15 particles with the Riesz repulsion 1/r² in a periodic 3D cell

15 identical classical particles lie in a periodic cell of volume 15, which is a 1 : 1 : √2 box. They and their images interact by v(r) = 1/r², in a uniform neutralizing background. Enclose e₀, the least value of the energy per particle e.

Bounds, including those on the frustration, are rounded outwards (lower ones down, upper ones up). Gaps come from the printed bounds.

The edges are 2.197, 2.197, 3.107, and the wave exp(2πik·x) with indices (n₁ n₂ n₃) has k² = q/9.655, where q = 2n₁² + 2n₂² + n₃². Take Ewald's split v = s + w with s = ∫ exp(−τr²) dτ over τ > π, and let a hat denote the Fourier transform. Then e = b + ½ Σ s(r) + ½ Σ m ŵ(k). The first sum is over a particle's partners and images, averaged over particles, and the second over k ≠ 0, with m = |Σ exp(2πik·x)|²/225. The constant is b = [−ŝ(0) − w(0)]/2 = −4.71239. Both sums are nonnegative, so e₀ ≥ −4.713.

A Bravais lattice fits if its reciprocal basis has integer indices with determinant ±15. The best found are:
basis | q | first three r (partners) | ½ Σ s | ½ Σ m ŵ | e, at most
(2 −1 0) (1 0 3) (1 2 0) | 10, 11, 10 | 1.004 (2), 1.036 (2), 1.066 (2) | 0.1147 | 0.1027 | −4.4949
(0 2 −1) (1 0 3) (2 −1 −1) | 9, 11, 11 | 0.983 (4), 1.135 (2), 1.269 (4) | 0.12502 | 0.10917 | −4.4782
(0 0 3) (1 2 0) (2 −1 −1) | 9, 10, 11 | 0.983 (4), 1.086 (2), 1.226 (2) | 0.1304 | 0.1155 | −4.4664
(1 1 2) (2 −1 −1) (1 1 −3) | 8, 11, 13 | 0.972 (2), 1.036 (2), 1.076 (2) | 0.12802 | 0.12176 | −4.4626
The best of 304 numerical descents is lower by 0.0134. A particle's nearest partners average 0.4 at 0.98–0.99, 5.2 at 1.00–1.12, 1.6 at 1.13–1.16, 2 at 1.18–1.20, 1.07 at 1.22–1.24 and 0.27 at 1.25, and its verified energy gives e₀ ≤ −4.5083.

Following Delsarte and Yudin, move a function g(x) = Σ g_k cos(2πk·x)/15 from the first sum to the second. Both stay nonnegative if g lies below s summed over images and g_k ≥ −ŵ(k), and the bound rises by [g₀ − g(0)]/2. Linear programs find g, and Taylor bounds on boxes prove the inequality. Gaps are relative to the 0.204 between b and the upper bound. Unused waves have g_k = 0, so their ½ Σ m ŵ is dropped, which is listed for the best trial on the same scale. The relaxed (dual) optimum can give an unused wave an impossible m ≤ −0.002, and the first with k² < 5.5 is named.
q up to | waves | lower bound | gap | dropped | violated | seconds
3 | 14 | −4.697 | 93% | 46% | m(0 0 2) = −0.69 | 0.3
6 | 36 | −4.635 | 62% | 45% | m(1 1 2) = −0.24 | 0.3
11 | 90 | −4.6025 | 46% | 18% | m(2 0 3) = −0.068 | 0.4
22 | 228 | −4.5382 | 15% | under 0.1% | m(2 0 4) = −0.25 | 0.5
35 | 450 | −4.5355 | 13% | under 0.1% | m(3 1 4) = −0.024 | 1.5
46 | 672 | −4.5354 | 13% | under 0.1% | m(5 0 0) = −0.017 | 2.1
So −4.5354 ≤ e₀ ≤ −4.5083.

Some waves of the best certificate, with m averaged over those related by symmetry (uncertified; 0 means zero within the solvers' tolerance):
indices | number | q | k | ŵ | ŵ + g_k | m, relaxed | m, trial
(0 0 1) | 2 | 1 | 0.322 | 4.10 | 4.24 | 0 | 2×10⁻⁵
(1 0 0) | 4 | 2 | 0.455 | 1.75 | 1.82 | 0 | 0.0001
(1 0 1) | 8 | 3 | 0.557 | 0.915 | 0.925 | 0 | 0.0011
(0 0 2) | 2 | 4 | 0.644 | 0.521 | 0.509 | 0 | 2×10⁻⁵
(1 1 0) | 4 | 4 | 0.644 | 0.521 | 0.507 | 0 | 1×10⁻⁵
(1 1 1) | 8 | 5 | 0.720 | 0.311 | 0.275 | 0 | 0.0002
(1 0 2) | 8 | 6 | 0.788 | 0.192 | 0.148 | 0 | 0.0014
(1 1 2) | 8 | 8 | 0.910 | 0.0777 | 0.0376 | 0 | 0.0056
(2 0 0) | 4 | 8 | 0.910 | 0.0777 | 0.0355 | 0 | 0.0028
(0 0 3) | 2 | 9 | 0.965 | 0.0505 | 0.0046 | 0 | 0.0018
(2 0 1) | 8 | 9 | 0.965 | 0.0505 | 0.017 | 0 | 0.035
(2 1 0) | 8 | 10 | 1.018 | 0.0332 | 0 | 0.029 | 0.076
(1 0 3) | 8 | 11 | 1.067 | 0.0220 | 0 | 0.10 | 0.18
(2 1 1) | 16 | 11 | 1.067 | 0.0220 | 0 | 0.10 | 0.12
(2 0 2) | 8 | 12 | 1.115 | 0.0146 | 0 | 0.72 | 0.45
(1 1 3) | 8 | 13 | 1.160 | 0.00983 | 0 | 0.085 | 0.067
(2 1 2) | 16 | 14 | 1.204 | 0.00663 | 0 | 0.036 | 0.073
(0 0 4) | 2 | 16 | 1.287 | 0.00305 | 0 | 0.61 | 0.25
(2 2 0) | 4 | 16 | 1.287 | 0.00305 | 0 | 0.67 | 0.27
Over all waves, and from unrounded values, the trial's ½ Σ (ŵ + g_k) m is 44% of the gap, with 14% from (1 0 1), and its pairs' s − g is the rest.

The infinite fcc crystal has e = −4.53718. This cell provably frustrates it, by between 0.0017 and 0.029 per particle.